Is there a gap in a qubit chain with the moves 0011 ↔ 1001, 0111 ↔ 1101 and 1010 ↔ 1100?

Each site of an infinite chain has the states |0⟩, |1⟩, and H = Σhᵢ, where hᵢ acts on 4 consecutive sites as P₁ + P₂ + P₃ + P₄, with orthogonal projectors on
P₁: 2|0011⟩ − |1001⟩
P₂: |0111⟩ − 2|1101⟩
P₃: |1010⟩ + 2|1100⟩
P₄: the span of |0010⟩, |0100⟩, |0101⟩
Bound Δ, the infimum of the positive spectrum over all finite defects and domain walls between zero-energy states.

All bounds are rounded outwards (lower ones down, upper ones up). The percentage width comes from the printed bounds, as does the percentage after “at least”, which is rounded down.

The moves conserve the count N(1). Up to period 3, the repeating patterns on which no term acts are 0 and 1.

Upper bounds. H maps a finite defect in such patterns only to other shapes and positions of it, and any positive level among these is at least Δ (z is the Bloch phase per step, tried at ±1). A search of hundreds of defects for low levels gave these examples:
- …000 1 000… cannot move. On it H = 2.
- …000 11 000…, …000 101 000… and …000 1001 000… form a closed class, which stays in place. On it 5H = [[8,2,−2], [2,16,0], [−2,0,21]]. Here the lowest level is at most 1.451, a root of 25x³ − 225x² + 624x − 508.
- …111 0 111… only hops, in steps of 2. On it 5H = 5 − 2z − 2z⁻¹. At z = 1 this is 1/5.

On 5 sites, h₁+h₂ splits the strings on which it acts into connected classes:
00010 (and 2 more with this spectrum): 1
00011 01001 (and 3 more with this spectrum): [[4,−2], [−2,6]]/5, characteristic polynomial 5x² − 10x + 4, eigenvalues (5 − √5)/5, (5 + √5)/5
00100 (and 1 more with this spectrum): 2
00111 01101 10011 10101 11001: [[5,−2,−2,0,0], [−2,4,0,0,0], [−2,0,5,0,−2], [0,0,0,6,2], [0,0,−2,2,5]]/5, characteristic polynomial (x − 1)(625x⁴ − 2500x³ + 3325x² − 1650x + 256), eigenvalues 0.292, 0.577, 1, 1.42, …
01110 11010 11100: [[1,−2,0], [−2,5,2], [0,2,4]]/5, eigenvalues 0, 3/5, 7/5
01111 11011 (and 1 more with this spectrum): [[1,−2], [−2,4]]/5, eigenvalues 0, 1

On 7 sites, h₁+h₂+h₃+h₄ has these lowest classes:
0000011 0001001 (and 1 more with this spectrum): [[4,−2], [−2,11]]/5, characteristic polynomial 5x² − 15x + 8, eigenvalues (15 − √65)/10, (15 + √65)/10
the 16 strings connected to 0001110: eigenvalues 0.599, 0.668, 0.702, 0.820, …
the 20 strings connected to 0001111: eigenvalues 0.591, 0.643, 0.676, 0.817, …
the 15 strings connected to 0011110: eigenvalues 0.293, 0.432, 0.498, 0.677, …
the 15 strings connected to 0011111: eigenvalues 0.277, 0.520, 0.558, 0.611, …
0111110 1101110 1111010 1111100: [[1,−2,0,0], [−2,5,−2,0], [0,−2,5,2], [0,0,2,4]]/5, characteristic polynomial x(x − 1)(25x² − 50x + 17), eigenvalues 0, (5 − 2√2)/5, 1, (5 + 2√2)/5
0111111 1101111 1111011 (and 1 more with this spectrum): [[1,−2,0], [−2,5,−2], [0,−2,4]]/5, eigenvalues 0, 3/5, 7/5
1010000 1100000 (and 1 more with this spectrum): [[6,2], [2,4]]/5, characteristic polynomial 5x² − 10x + 4, eigenvalues (5 − √5)/5, (5 + √5)/5

A short certificate, checked exactly, is M = 0.25{h₁,h₂} + 0.6{h₂,h₃} + 0.15{h₃,h₄} + 0.53{h₁,h₃} + 0.47{h₂,h₄} + {h₁,h₄} + ΣᵢΣ_P aᵢ(P) Pᵢ ≥ 0, where h = ΣP:
projector | a₁, a₂, a₃, a₄ | 1 − Σa
P₁ | 0.3, 0.4, 0.15, 0.08 | 0.07
P₂ | 0.2, 0.2, 0.25, 0.28 | 0.07
P₃ | 0.3, 0.2, 0.25, 0.18 | 0.07
P₄ | 0.2, 0.4, 0.25, 0.08 | 0.07
The anticommutators have total weight 1 at each distance up to 3, as in H², and farther terms commute and have products ≥ 0. So the translates of M add up to at most H² − 0.07H, and Δ ≥ 0.07.

Lower bounds. Let εₘ be the least nonzero level of m consecutive terms with open ends. Terms more than 3 apart commute, so their products are ≥ 0, and ‖h‖ ≤ 1. Squaring the block and adding its translates, as Knabe did, then gives Δ ≥ (mεₘ − 3²)/(m − 3), which no length below makes positive. More flexibly, a semidefinite program makes Σᵢⱼhᵢhⱼ/(m − |i − j|) − γΣhᵢ/m + Y⊗1 − 1⊗Y ≥ 0 on the block, where Y acts on the excited states of m − 1 terms, within each class of strings that they connect. Over all translates Y cancels and only distant products are missing, so H² ≥ γH and Δ ≥ γ.
m | largest matrix | εₘ ≥ | in the class of | unknowns in Y | γ | seconds
4 | 20 | 0.2773 | 0011111 | 162 | 0.199999 | 0.1
5 | 35 | 0.2619 | 00111110 | – | not run | 0.02
6 | 70 | 0.2527 | 001111111 | – | not run | 0.04
7 | 126 | 0.2434 | 0011111110 | – | not run | 0.07
8 | 252 | 0.2388 | 00111111111 | – | not run | 0.2

What mattered at m = 4. Each version of that inequality is limited by a worst block state (uncertified), whose products at distance 0, 1, … add up to about the best γ, in units of its energy. With Y = 0 it has 24, 42, 2, 32% of its energy on successive terms, whereas Y forces equal shares.
version | % of its energy in the leading parts of h | products by distance | γ
Y = 0 | P₂: 62, P₁: 29, P₃: 5, P₄: 4 | 1.000, −0.502, −0.275, −0.318 | none
full | P₂: 100 | 1.000, ≈0, −0.800, ≈0 | 0.199999

So 0.199999 ≤ Δ ≤ 1/5, a width of under 0.001% of the upper bound. The level ε₈ exceeds Δ by at least 19%.